Density-matrix bounds for hydroxyketene (HOCHCO) as it twists about C2–O2, (6e, 6o)

The model geometry is planar Cs, with these bond lengths in Å: C1–O1 1.17; C1–C2 1.30; C2–O2 1.37; C2–H1 1.09; O2–H2 0.96. Angles: O1–C1–C2 180°, O2–C2–C1 129°, H1–C2–C1 118°, H2–O2–C2 109°. Dihedral: H2–O2–C2–C1 0°. From there the two halves turn rigidly about C2–O2, until the dihedral C1–C2–O2–H2 is θ = 0°, 30°, 60°, 90°, 120°, 150° and 180°. At each point H is the Coulomb Hamiltonian of 6 electrons in the 6 natural orbitals of a singlet CASSCF/def2-SVP solution, with 12 inner orbitals kept full. This finite model is defined by its integrals in double precision, and its lower bounds say nothing about the continuum.

Orbitals at 0° (main atomic weights):
1: σ(C2–O2); O2 2p 59%, C2 2p 27%
2: mixed π; C2 2p 56%, C1 2p 31%
3: in-plane π(C1–O1); O1 2p 66%, C1 2p 32%
4: in-plane π*(C1–O1); C1 2p 59%, O1 2p 32%
5: π*(C1–O1, C1–C2); C1 2p 47%, C2 2p 39%
6: σ*(C2–O2); C2 2p 36%, O2 2p 25%, C2 2s 20%

E(θ) is H's lowest singlet eigenvalue, in millihartree (mEh) from −226.373 hartree. The correlation energy will mean its depth below the restricted Hartree–Fock solution of H that is reached from Φ, the closed-shell determinant of these orbitals with most weight in that state. How do the lower bounds hold up along this path, and do MP2 or coupled cluster fall below them?

Energy bounds are rounded outwards (lower ones down, upper ones up), and MP2, CCSD and CCSD(T) energies towards E. The bounds' gaps, and the percentages that follow, come from the printed numbers.

⟨H⟩ is linear in the one- and two-electron density matrices (the moments), so its minimum under conditions that every state obeys is a lower bound, here certified in interval arithmetic. The minimizing moments are called the optimum. With annihilators a, occupations n = a†a and their total N, ⟨B†B⟩ ≥ 0 for any linear combination B of monomials aa (D), a†a† (Q) or a†a (G). For aaa (T1) or a†aa (T2), the three-electron terms cancel in ⟨B†B + BB†⟩ ≥ 0. The moments are spin-invariant, and obey the sum rules ⟨X(N − 6)⟩ = ⟨XS_z⟩ = 0 for X = 1 or a†a.

Full CI gives the trial state Ψ, which is numerically exact, so the gaps below are the lower bounds' own slack.
θ | natural occupations | weight of Φ | correlation energy | E ≤
0° | 1.98 1.94 1.94 0.06 0.06 0.02 | 0.93 | 77.9 | −78.458
30° | 1.98 1.94 1.94 0.06 0.06 0.02 | 0.93 | 77.8 | −78.763
60° | 1.98 1.94 1.94 0.06 0.06 0.02 | 0.93 | 77.6 | −79.750
90° | 1.98 1.94 1.94 0.06 0.05 0.02 | 0.93 | 77.5 | −80.649
120° | 1.98 1.94 1.94 0.06 0.05 0.02 | 0.93 | 77.5 | −79.822
150° | 1.98 1.94 1.94 0.06 0.06 0.02 | 0.93 | 77.7 | −77.306
180° | 1.98 1.94 1.94 0.06 0.06 0.02 | 0.93 | 77.8 | −75.814

Lower bounds, with each gap as a share of the correlation energy:
θ | DQ | DQG | DQG+T1 | DQG+T1+T2
0° | −245.2 (214%) | −82.56 (5.3%) | −79.088 (0.81%) | −78.518 (0.077%)
30° | −245.3 (214%) | −82.88 (5.3%) | −79.385 (0.80%) | −78.824 (0.078%)
60° | −245.7 (214%) | −83.88 (5.3%) | −80.351 (0.77%) | −79.811 (0.079%)
90° | −246.0 (213%) | −84.75 (5.3%) | −81.231 (0.75%) | −80.709 (0.077%)
120° | −246.5 (215%) | −83.86 (5.2%) | −80.395 (0.74%) | −79.880 (0.075%)
150° | −247.4 (219%) | −81.28 (5.1%) | −77.882 (0.74%) | −77.363 (0.073%)
180° | −247.9 (221%) | −79.76 (5.1%) | −76.392 (0.74%) | −75.870 (0.072%)
mean seconds | 0.06 | 0.1 | 0.3 | 1.6

Next is the DQG optimum, uncertified. An eigenvalue is the least value of a condition's mean square over B with coefficients of norm 1 (– if above −10⁻⁵).
θ | DQG gap | largest difference from Ψ's occupations | T1 eigenvalue | T2 eigenvalue | gap closed by T1
0° | 4.102 | 0.0045 | −0.0073 | −0.012 | 85%
30° | 4.117 | 0.0045 | −0.0071 | −0.011 | 85%
60° | 4.13 | 0.0046 | −0.0064 | −0.0093 | 85%
90° | 4.101 | 0.0047 | −0.0061 | −0.0088 | 86%
120° | 4.038 | 0.0046 | −0.0064 | −0.0094 | 86%
150° | 3.974 | 0.0045 | −0.0072 | −0.012 | 86%
180° | 3.946 | 0.0044 | −0.0074 | −0.012 | 85%

At 0°, Ψ has the leading weights |222000⟩ 0.931, |220200⟩ 0.029, |202020⟩ 0.026 (digits are occupations of that point's natural orbitals, in order). The DQG optimum violates T2, for example on orbitals 2 [mixed π], 4 [in-plane π*(C1–O1)] and 5 [π*(C1–O1, C1–C2)]. Take B₁ = a†₅↓a₄↓a₂↑ and B₂ = a†₄↑a₅↑a₂↑ (braces are anticommutators).
rounded mean of | Ψ | DQG
{B₁†, B₁} = n₂↑n₄↓(1−n₅↓) + (1−n₂↑)(1−n₄↓)n₅↓ = n₅↓ + n₂↑n₄↓ − n₂↑n₅↓ − n₄↓n₅↓ | 0.0572 | 0.0365
{B₂†, B₂} = n₂↑(1−n₄↑)n₅↑ + (1−n₂↑)n₄↑(1−n₅↑) | 0.0004 | −0.0002
{B₁†, B₂} = [n₂↑ + (1−n₂↑)]a†₄↑a†₄↓a₅↓a₅↑ = a†₄↑a†₄↓a₅↓a₅↑ | 0.0017 | 0.0089
The last column's −0.0002 for B₂ is already impossible, and the cross term makes it worse. For B = B₁ − 3B₂, ⟨B†B + BB†⟩ = 0.0365 − 9×0.0002 − 6×0.0089 = −0.0187, against 0.0506 in Ψ. Alone, this 2×2 block gives E ≥ −82.46, closing 2.4% of the gap.

That optimum also violates T1, for example on orbitals 2 [mixed π], 3 [in-plane π(C1–O1)], 4 [in-plane π*(C1–O1)] and 5 [π*(C1–O1, C1–C2)]. Take B₁ = a₄↑a₂↓a₂↑ and B₂ = a₅↑a₃↓a₂↑.
rounded mean of | Ψ | DQG
{B₁†, B₁} = n₂↑n₂↓n₄↑ + (1−n₂↑)(1−n₂↓)(1−n₄↑) = 1 − n₂↑ − n₂↓ − n₄↑ + n₂↑n₂↓ + n₂↑n₄↑ + n₂↓n₄↑ | 0.0569 | 0.0368
{B₂†, B₂} = n₂↑n₃↓n₅↑ + (1−n₂↑)(1−n₃↓)(1−n₅↑) | 0.0003 | −0.0002
{B₁†, B₂} = [n₂↑ + (1−n₂↑)]a†₂↓a†₄↑a₅↑a₃↓ = a†₂↓a†₄↑a₅↑a₃↓ | −0.0020 | −0.0084
The last column's −0.0002 for B₂ is already impossible, and the cross term makes it worse. For B = B₁ + 3B₂, ⟨B†B + BB†⟩ = 0.0368 − 9×0.0002 − 6×0.0084 = −0.0154, against 0.0476 in Ψ. Alone, this 2×2 block gives E ≥ −82.48, closing 2.0% of the gap.

At 60°, where the DQG gap is largest in mEh, Ψ has the leading weights |222000⟩ 0.932, |220200⟩ 0.029, |202020⟩ 0.025. The DQG optimum violates T1, for example on orbitals 2 [mixed], 3 [π(C1–O1)], 4 [π*(C1–O1)] and 5 [π*(C1–O1, C1–C2)]. Take B₁ = a₄↑a₂↓a₂↑ and B₂ = a₅↑a₃↓a₂↑.
rounded mean of | Ψ | DQG
{B₁†, B₁} = n₂↑n₂↓n₄↑ + (1−n₂↑)(1−n₂↓)(1−n₄↑) = 1 − n₂↑ − n₂↓ − n₄↑ + n₂↑n₂↓ + n₂↑n₄↑ + n₂↓n₄↑ | 0.0557 | 0.0409
{B₂†, B₂} = n₂↑n₃↓n₅↑ + (1−n₂↑)(1−n₃↓)(1−n₅↑) | 0.0003 | −0.0002
{B₁†, B₂} = [n₂↑ + (1−n₂↑)]a†₂↓a†₄↑a₅↑a₃↓ = a†₂↓a†₄↑a₅↑a₃↓ | −0.0017 | −0.0082
The last column's −0.0002 for B₂ is already impossible, and the cross term makes it worse. For B = B₁ + 4B₂, ⟨B†B + BB†⟩ = 0.0409 − 16×0.0002 − 8×0.0082 = −0.0279, against 0.0469 in Ψ. Alone, this 2×2 block gives E ≥ −83.81, closing 1.7% of the gap.

That optimum also violates T2, for example on orbitals 2 [mixed], 4 [π*(C1–O1)] and 5 [π*(C1–O1, C1–C2)]. Take B₁ = a†₅↓a₄↓a₂↑ and B₂ = a†₄↑a₅↑a₂↑.
rounded mean of | Ψ | DQG
{B₁†, B₁} = n₂↑n₄↓(1−n₅↓) + (1−n₂↑)(1−n₄↓)n₅↓ = n₅↓ + n₂↑n₄↓ − n₂↑n₅↓ − n₄↓n₅↓ | 0.0559 | 0.0407
{B₂†, B₂} = n₂↑(1−n₄↑)n₅↑ + (1−n₂↑)n₄↑(1−n₅↑) | 0.0005 | −0.0001
{B₁†, B₂} = [n₂↑ + (1−n₂↑)]a†₄↑a†₄↓a₅↓a₅↑ = a†₄↑a†₄↓a₅↓a₅↑ | 0.0017 | 0.0088
The last column's −0.0001 for B₂ is already impossible, and the cross term makes it worse. For B = B₁ − 3B₂, ⟨B†B + BB†⟩ = 0.0407 − 9×0.0001 − 6×0.0088 = −0.0130, against 0.0502 in Ψ. Alone, this 2×2 block gives E ≥ −83.81, closing 1.7% of the gap.

At 180°, Ψ has the leading weights |222000⟩ 0.932, |220200⟩ 0.030, |202020⟩ 0.026. The DQG optimum violates T2, for example on orbitals 2 [mixed π], 4 [in-plane π*(C1–O1)] and 5 [π*(C1–O1, C1–C2)]. Take B₁ = a†₅↓a₄↓a₂↑ and B₂ = a†₄↑a₅↑a₂↑.
rounded mean of | Ψ | DQG
{B₁†, B₁} = n₂↑n₄↓(1−n₅↓) + (1−n₂↑)(1−n₄↓)n₅↓ = n₅↓ + n₂↑n₄↓ − n₂↑n₅↓ − n₄↓n₅↓ | 0.0571 | 0.0359
{B₂†, B₂} = n₂↑(1−n₄↑)n₅↑ + (1−n₂↑)n₄↑(1−n₅↑) | 0.0004 | −0.0001
{B₁†, B₂} = [n₂↑ + (1−n₂↑)]a†₄↑a†₄↓a₅↓a₅↑ = a†₄↑a†₄↓a₅↓a₅↑ | 0.0017 | 0.0088
The last column's −0.0001 for B₂ is already impossible, and the cross term makes it worse. For B = B₁ − 3B₂, ⟨B†B + BB†⟩ = 0.0359 − 9×0.0001 − 6×0.0088 = −0.0178, against 0.0505 in Ψ. Alone, this 2×2 block, the better of two tried, gives E ≥ −79.67, closing 2.3% of the gap.

MP2, CCSD (iterated from the CISD amplitudes) and CCSD(T) are floating-point values for the same H, on the restricted Hartree–Fock solution that Φ relaxes to.
θ | HOMO–LUMO gap (hartree) | MP2 | CCSD | CCSD(T)
0° | 0.62 | −49.3 | −78.281 | −78.399
30° | 0.62 | −49.7 | −78.582 | −78.702
60° | 0.63 | −51.0 | −79.562 | −79.685
90° | 0.63 | −52.1 | −80.461 | −80.582
120° | 0.63 | −51.1 | −79.643 | −79.759
150° | 0.63 | −48.3 | −77.138 | −77.248
180° | 0.62 | −46.6 | −75.651 | −75.758
All the values shown lie above the upper bounds, and so above E.

One point's lower bound and another's upper bound enclose E(180°) − E(90°), which the trial energies put at 4.835.
conditions | at least | at most | width over that
DQG | −79.76 − (−80.649) = 0.889 | −75.814 − (−84.75) = 8.936 | 166%
DQG+T1 | −76.392 − (−80.649) = 4.257 | −75.814 − (−81.231) = 5.417 | 24%
DQG+T1+T2 | −75.870 − (−80.649) = 4.779 | −75.814 − (−80.709) = 4.895 | 2.4%
DQG+T1 proves that 90° is the lowest of these points in this orbital space, whereas DQG cannot rule out 0°, 30°, 60°, 120° or 150°.